Stability against breakup of charges (−1, −2, +4, −1) of masses (10, 3, 1.5, 1) in a plane

Four point charges move in a continuous plane, with H = Σ pᵢ²/2mᵢ + Σᵢ<ⱼ qᵢqⱼ/rᵢⱼ and ħ = 1. Particles 1 to 4 have charges −1, −2, +4, −1 and masses 10, 3, 1.5, 1. E is the bottom of the spectrum, at zero total momentum. Labels such as 13 name groups of particles. Is there a bound state, and by how much?

All bounds are rounded outwards (lower ones down, upper ones up). Percentages come from the printed numbers and, except the first trial function's, are rounded down.

By the HVZ theorem the continuum starts at the lowest breakup into two fragments. A trial energy proves binding only against lower bounds on those. A fragment with no attraction counts as 0, and a pair with attraction −g/r and ν = 1/mᵢ + 1/mⱼ has −2g²/ν. Triples are bounded below by a verified local energy (Barta) or by their pairs. Upper bounds come from Gaussians or from their own breakups. Rounded outwards:
13: g = 4, ν = 23/30, energy [−41.740, −41.739]
23: g = 8, ν = 1, energy −128
34: g = 4, ν = 5/3, energy −19.2
123: [−152.857, −151.823], at least 18% below its pair 23
134: [−56.520, −56.332], at least 34% below its pair 13
234: [−135.481, −134.821], at least 5.3% below its pair 23

The breakups are:
fragments | their charges | energy
123 + 4 | +1, −1 | [−152.857, −151.823]
234 + 1 | +1, −1 | [−135.481, −134.821]
14 + 23 | −2, +2 | −128
134 + 2 | +2, −2 | [−56.520, −56.332]
13 + 24 | +3, −3 | [−41.740, −41.739]
12 + 34 | −3, +3 | −19.2
124 + 3 | −4, +4 | 0
The lowest is 123 + 4. If the lowest breakup has oppositely charged fragments, their 1/r tail binds them. Here every breakup is of that type. So the system is bound whatever a trial function gives.

A first trial function is exp(−Σ aᵢⱼrᵢⱼ²), with a₁₃ = 15, a₂₃ = 98, a₃₄ = 0.66 and the rest zero. Its kinetic energy is Σaν ≈ (15 × 23/30 + 98 × 1 + 0.66 × 5/3) ≈ 110.6. Each ⟨1/r⟩ is √(2π/Ω), where Ω is the pair's resistance in a network of conductances aᵢⱼ: Ω₁₂ = 0.07687, Ω₁₃ = 0.06667, Ω₁₄ = 1.582, Ω₂₃ = 0.01020, Ω₂₄ = 1.525, Ω₃₄ = 1.515. The potential energy is 2 × 9.041 − 4 × 9.708 + 1.993 − 8 × 24.82 + 2 × 2.030 − 4 × 2.036 ≈ −221.4. The total, about −110.8, is 28% short of −152.857.

Sums of such Gaussians, with every aᵢⱼ locally optimized as a random search adds terms, under a growing cap on their widths, give in ball arithmetic the upper bounds U. Margins are relative, and rounded down.
Gaussians | U | margin below −152.857 | below −151.823 (no proof) | seconds
1 | −118.2 | −22.7% | −22.2% | 0.02
3 | −144.4 | −5.54% | −4.89% | 0.06
8 | −152.0 | −0.561% | 0.116% | 0.2
20 | −153.568 | 0.465% | 1.14% | 0.8
60 | −154.011 | 0.754% | 1.44% | 1.9
200 | −154.059 | 0.786% | 1.47% | 9.3

U first passes −152.857 with 20 Gaussians. The system is bound, by at least 1.20. A separate splitting of H into triples gives E ≥ −156.55, so the binding energy is at most 4.73.

In the last trial state (⟨1/r⟩ is rounded so as to raise the energy, and ⟨r⟩ is uncertified):
pairs | qᵢqⱼ | ⟨1/r⟩ | ⟨r⟩ | ⟨r⟩ of the pair alone
12 | +2 | 15.729 | 0.103 | –
13 | −4 | 20.264 | 0.0962 | 0.0958
14 | +1 | 3.9189 | 0.481 | –
23 | −8 | 31.656 | 0.0631 | 0.0625
24 | +2 | 4.0457 | 0.481 | –
34 | −4 | 4.3182 | 0.479 | 0.208